Exactly solvable pieces for the spin-2 Heisenberg model on a partly diamond-decorated hexaboride net, J = (1, 1/2, 1/3)

Spins 2 sit on the infinite hexaboride net with each bond of one kind replaced by a bonded pair of sites, each joined to both its ends. Its 3D cell has twelve sites (A1 to A6, B1 to B6), and B5(1,0,0) is B5 shifted by (1,0,0) cells. Each cell's 27 bonds form three symmetry classes:
class 1, J₁ = 1: A1–A2, A1–A3, A1–A4, A1–A5, A2–A3, A2–A4, A2–A6, A3–A5, A3–A6, A4–A5, A4–A6, A5–A6 (original bonds, making octahedra)
class 2, J₂ = 1/2: A1–B5(1,0,0), A1–B6(1,0,0), A2–B1, A2–B4, A3–B2, A3–B3, A4–B2(0,0,1), A4–B3(0,0,1), A5–B1(0,1,0), A5–B4(0,1,0), A6–B5, A6–B6 (making squares)
class 3, J₃ = 1/3: B1–B4, B2–B3, B5–B6 (making dimers)
H = Σ J Sᵢ·Sⱼ counts each bond once, with ħ = 1. Bound the ground-state energy per site, e.

Decimal bounds are rounded outwards (lower ones down, upper ones up). Gaps and percentages come from the printed numbers.

Let cₖ be the mean of ⟨S·S⟩ over class k. The classes have 1, 1 and 1/4 bonds per site, so e = c₁ + (1/2)c₂ + (1/12)c₃. An operator inequality on a small piece, averaged over its symmetry copies, constrains c₁, c₂ and c₃ in any state. Minimizing e under such constraints gives a lower bound. A piece's sites are numbered as listed, and a sum of spins shares its letter with its quantum number.

Single bonds allow −6 ≤ c₁, c₂, c₃ ≤ 4, so e ≥ −19/2, with the optimum c = (−6, −6, −6).

Stars.
(a) On the three-arm star {B1, A2, B4, A5(0,−1,0)}, K = S₂+S₃+S₄ and T = S₁+K give S₁·K = (1/2)T(T+1) − (1/2)K(K+1) − 3, with minimum −14 at (K, T) = (6, 4) (next −12 at (5, 3), then −10 at (4, 2)). Its bonds 1–2, 1–4 (class 2) and 1–3 (class 3) give 2c₂ + c₃ ≥ −14, which the last optimum's −18 violates.
(b) On the four-arm star {A1, A2, A3, A4, A5}, K = S₂+S₃+S₄+S₅ and T = S₁+K give S₁·K = (1/2)T(T+1) − (1/2)K(K+1) − 3, with minimum −18 at (K, T) = (8, 6) (next −16 at (7, 5), then −14 at (6, 4)). Its four bonds of class 1 give 4c₁ ≥ −18, which the last optimum's −24 violates.
(c) On the six-arm star {A1, A2, A3, A4, A5, B5(1,0,0), B6(1,0,0)}, K = S₂+…+S₇ and T = S₁+K give S₁·K = (1/2)T(T+1) − (1/2)K(K+1) − 3, with minimum −26 at (K, T) = (12, 10) (next −24 at (11, 9), then −22 at (10, 8)). Its bonds 1–2, 1–3, 1–4, 1–5 (class 1) and 1–6, 1–7 (class 2) give 4c₁ + 2c₂ ≥ −26, which the last optimum's −36 violates.
By (a), (b) and (c), e = (1/12)(2c₂ + c₃) + (1/12)(4c₁) + (1/6)(4c₁ + 2c₂) ≥ −7/6 − 3/2 − 13/3 = −7, now at c = (−9/2, −4, −6).

Simplices.
(d) On the triangle {A2, B1, B4}, T = S₁+S₂+S₃ gives S₁·S₂ + S₁·S₃ + S₂·S₃ = (1/2)T(T+1) − 9, with minimum −9 at T = 0 (next −8 at 1, then −6 at 2). Its bonds 1–2, 1–3 (class 2) and 2–3 (class 3) give 2c₂ + c₃ ≥ −9, which the last optimum's −14 violates.
(e) The triangle {A1, A2, A4} has the levels of (d). Its three bonds of class 1 give 3c₁ ≥ −9, which the last optimum's −27/2 violates.
The new optimum also rests on a piece of an earlier kind.
(f) On the two-arm star {A1, B5(1,0,0), B6(1,0,0)}, K = S₂+S₃ and T = S₁+K give S₁·K = (1/2)T(T+1) − (1/2)K(K+1) − 3, with minimum −10 at (K, T) = (4, 2) (next −8 at (3, 1), then −7 at (4, 3)). Its two bonds of class 2 give 2c₂ ≥ −10, which the last optimum's −8 satisfies.
By (f), (d) and (e), e = (1/6)(2c₂) + (1/12)(2c₂ + c₃) + (1/3)(3c₁) ≥ −5/3 − 3/4 − 3 = −65/12, now at c = (−3, −5, 1).

Complete multipartite pieces gain nothing, as c = (−3, −5, 1) still satisfies both inequalities kept for these pieces: 4c₂ ≥ −20, from equal weights on the square {A1, A6(1,0,0), B5(1,0,0), B6(1,0,0)} (opposite corners first); and 8c₁ ≥ −36, from equal weights on the complete bipartite graph of 2 + 4 sites {A1, A6, A2, A3, A4, A5}.

Pieces with weighted inner bonds.
(g) On the braced square {A1, A6(1,0,0), B5(1,0,0), B6(1,0,0)}, K = S₁+S₂, L = S₃+S₄ and T = K+L give 4K·L + 5S₃·S₄ = 2T(T+1) + (1/2)L(L+1) − 2K(K+1) − 30, with minimum −60 at (K, L, T) = (4, 3, 1) and (4, 4, 0) (next −56 at (4, 4, 1)). Its bonds 1–3, 1–4, 2–3, 2–4 (class 2) and 3–4 (class 3), counted with their weights, give 16c₂ + 5c₃ ≥ −60, which the last optimum's −75 violates.
(h) On the 7-site piece {A1, B5(1,0,0), B6(1,0,0), A2, A5, A3, A4}, K = S₄+S₅, L = S₆+S₇, M = K+L, N = S₂+S₃+M and T = S₁+N give 5S₁·N + 2K·L = (5/2)T(T+1) − (5/2)N(N+1) + M(M+1) − L(L+1) − K(K+1) − 15, with minimum −110 at (K, L, M, N, T) = (4, 4, 4, 8, 6) and (4, 4, 5, 9, 7) (next −108 at (4, 4, 3, 7, 5) and (4, 4, 6, 10, 8)). Its bonds 1–4, 1–5, 1–6, 1–7, 4–6, 4–7, 5–6, 5–7 (class 1) and 1–2, 1–3 (class 2), counted with their weights, give 28c₁ + 10c₂ ≥ −110, which the last optimum's −134 violates.
(i) On the 7-site piece {A1, B5(1,0,0), B6(1,0,0), A2, A5, A3, A4}, K = S₂+S₃, L = S₄+S₅, M = S₆+S₇, N = L+M, P = K+N and T = S₁+P give 10S₁·P + 4L·M + 5S₂·S₃ = 5T(T+1) − 5P(P+1) + 2N(N+1) − 2M(M+1) − 2L(L+1) + (5/2)K(K+1) − 60, with minimum −200 at (K, L, M, N, P, T) = (3, 4, 4, 4, 7, 5), (3, 4, 4, 5, 8, 6), (4, 4, 4, 4, 8, 6) and (4, 4, 4, 5, 9, 7) (next −196). Its eight class-1, two class-2 and one class-3 bonds, counted with their weights, give 56c₁ + 20c₂ + 5c₃ ≥ −200, which the last optimum's −263 violates.
By (g), (h) and (i), e = (1/112)(16c₂ + 5c₃) + (17/840)(28c₁ + 10c₂) + (13/1680)(56c₁ + 20c₂ + 5c₃) ≥ −15/28 − 187/84 − 65/42 = −181/42, now at c = (−15/7, −5, 4).

Trial states give upper bounds.
Point the spins in a plane, with A1 at 0°, A2 at 120°, A3 at 240°, A4 at 240°, A5 at 120°, A6 at 0°, B1 at 300°, B2 at 60°, B3 at 60°, B4 at 300°, B5 at 180°, B6 at 180° in every cell. Then c₁ = 4cos 120°, c₂ = 4cos 180° and c₃ = 4cos 0°, so e ≤ −11/3 < −3.6666.
Put A3, A4, B1, B4, B5 and B6 down and A1, A2, A5, A6, B2 and B3 up in every cell. Then 8 of 12, 12 of 12 and 0 of 3 bonds are antiparallel, so c = (−4/3, −4, 4) and e ≤ −3.
On each antiparallel bond, with i up and j down, now apply exp(−2iθ SˣᵢSʸⱼ), and write s = sin θ, u = cos θ. These gates commute, and a partner of spin S shortens a site's mean spin by u^(2S). Summing 2S over a site's partners gives m = 16 (A1, A2, A5, A6), 24 (A3, A4) and 8 (B1, B2, B3, B4, B5, B6). With g = uᵐ⁻¹, a gated bond's ⟨S·S⟩ is multiplied by gᵢgⱼ + s(gᵢ + gⱼ), and any other's by u^(2S) for each partner that its ends don't share:
  c₁ = (4/3)u¹⁶ − (8/3)u³⁸ − (8/3)su¹⁵ − (8/3)su²³
  c₂ = −(8/3)u²² − (4/3)u³⁰ − 4su⁷ − (8/3)su¹⁵ − (4/3)su²³
  c₃ = 4
At s = 0.07, c ≈ (−1.5034, −4.3084, 4) and e ≤ −3.3242.
Or isolate the octahedron {A1, A6, A2, A5, A3, A4} and the bonds {B1, B4}, {B2, B3} and {B5, B6}, repeated in every cell. Rotation-averaged ground states make all other bonds vanish. On {A1, A6, A2, A5, A3, A4}, K = S₁+S₂, L = S₃+S₄, M = S₅+S₆ and T = K+L+M give K·L + K·M + L·M = (1/2)T(T+1) − (1/2)M(M+1) − (1/2)L(L+1) − (1/2)K(K+1), with minimum −30 at (K, L, M, T) = (4, 4, 4, 0). So e ≤ (−30 − 3 × 2)/12 = −3.

Each row keeps the pieces above it, except in the last column. Gaps run from the exact fractions above to the −11/3 of the coplanar state, relative to its magnitude.
pieces added | inequalities kept for these pieces (the strongest for each left side) | e ≥ | gap | e ≥ from these and single bonds
single bonds | 6 | −9.5000 | 159% | −9.5000
stars | 8 | −7.0000 | 91% | −7.0000
simplices | 2 | −5.4167 | 48% | −5.7500
complete multipartite pieces | 2 | −5.4167 | 48% | −7.5000
pieces with weighted inner bonds | 161 | −4.3096 | 18% | −4.3096
The last column also rests on:
  for simplices, e = (1/3)c₂ + (1/12)(2c₂ + c₃) + (1/3)(3c₁) ≥ −2 − 3/4 − 3 = −23/4
  for complete multipartite pieces, e = (1/12)c₃ + (1/8)(4c₂) + (1/8)(8c₁) ≥ −1/2 − 5/2 − 9/2 = −15/2
Of the inequalities kept in all rows together, 162 aren't printed above, as no bound in the table needs them.

So −4.3096 ≤ e ≤ −3.6666. The coplanar state, with c = (−2, −4, 4), leaves slack 16 in (g), 14 in (h) and 28 in (i). Multiplied by 1/112, 17/840 and 13/1680, that is 22%, 44% and 34% of the gap of 9/14. With e ≤ −11/3, single bonds and the lettered inequalities force −3.000 ≤ c₁ ≤ −1.500; −5.000 ≤ c₂ ≤ −0.800.

Varying J₃ alone also uses:
  4c₂ + 5c₃ ≥ −30, from weights 5 (3–4) and 1 (1–3, 1–4, 2–3, 2–4) on the braced square {A1, A6(1,0,0), B5(1,0,0), B6(1,0,0)}
  8c₂ + 5c₃ ≥ −35, from weights 5 (3–4) and 2 (1–3, 1–4, 2–3, 2–4) on the braced square {A1, A6(1,0,0), B5(1,0,0), B6(1,0,0)}
  12c₂ + 5c₃ ≥ −45, from weights 5 (3–4) and 3 (1–3, 1–4, 2–3, 2–4) on the braced square {A1, A6(1,0,0), B5(1,0,0), B6(1,0,0)}
  28c₁ + 10c₂ + 5c₃ ≥ −105, from weights 5 (1–2, 1–3, 1–4, 1–5, 1–6, 1–7, 2–3) and 2 (4–6, 4–7, 5–6, 5–7) on the 7-site piece {A1, B5(1,0,0), B6(1,0,0), A2, A5, A3, A4}
  28c₁ + 10c₂ + 10c₃ ≥ −130, from weights 10 (2–3), 5 (1–2, 1–3, 1–4, 1–5, 1–6, 1–7) and 2 (4–6, 4–7, 5–6, 5–7) on the 7-site piece {A1, B5(1,0,0), B6(1,0,0), A2, A5, A3, A4}
  84c₁ + 30c₂ + 10c₃ ≥ −300, from weights 15 (1–2, 1–3, 1–4, 1–5, 1–6, 1–7), 10 (2–3) and 6 (4–6, 4–7, 5–6, 5–7) on the 7-site piece {A1, B5(1,0,0), B6(1,0,0), A2, A5, A3, A4}
The bound is then a broken line:
J₃ | optimal c | e ≥
0 to 15/28 | (−15/7, −5, 4) | −65/14 + J₃
15/28 to 5/7 | (−125/56, −15/4, 0) | −115/28
5/7 to 15/14 | (−65/28, −5/2, −3) | −25/7 − (3/4)J₃
15/14 to 2 | (−135/56, −5/4, −5) | −85/28 − (5/4)J₃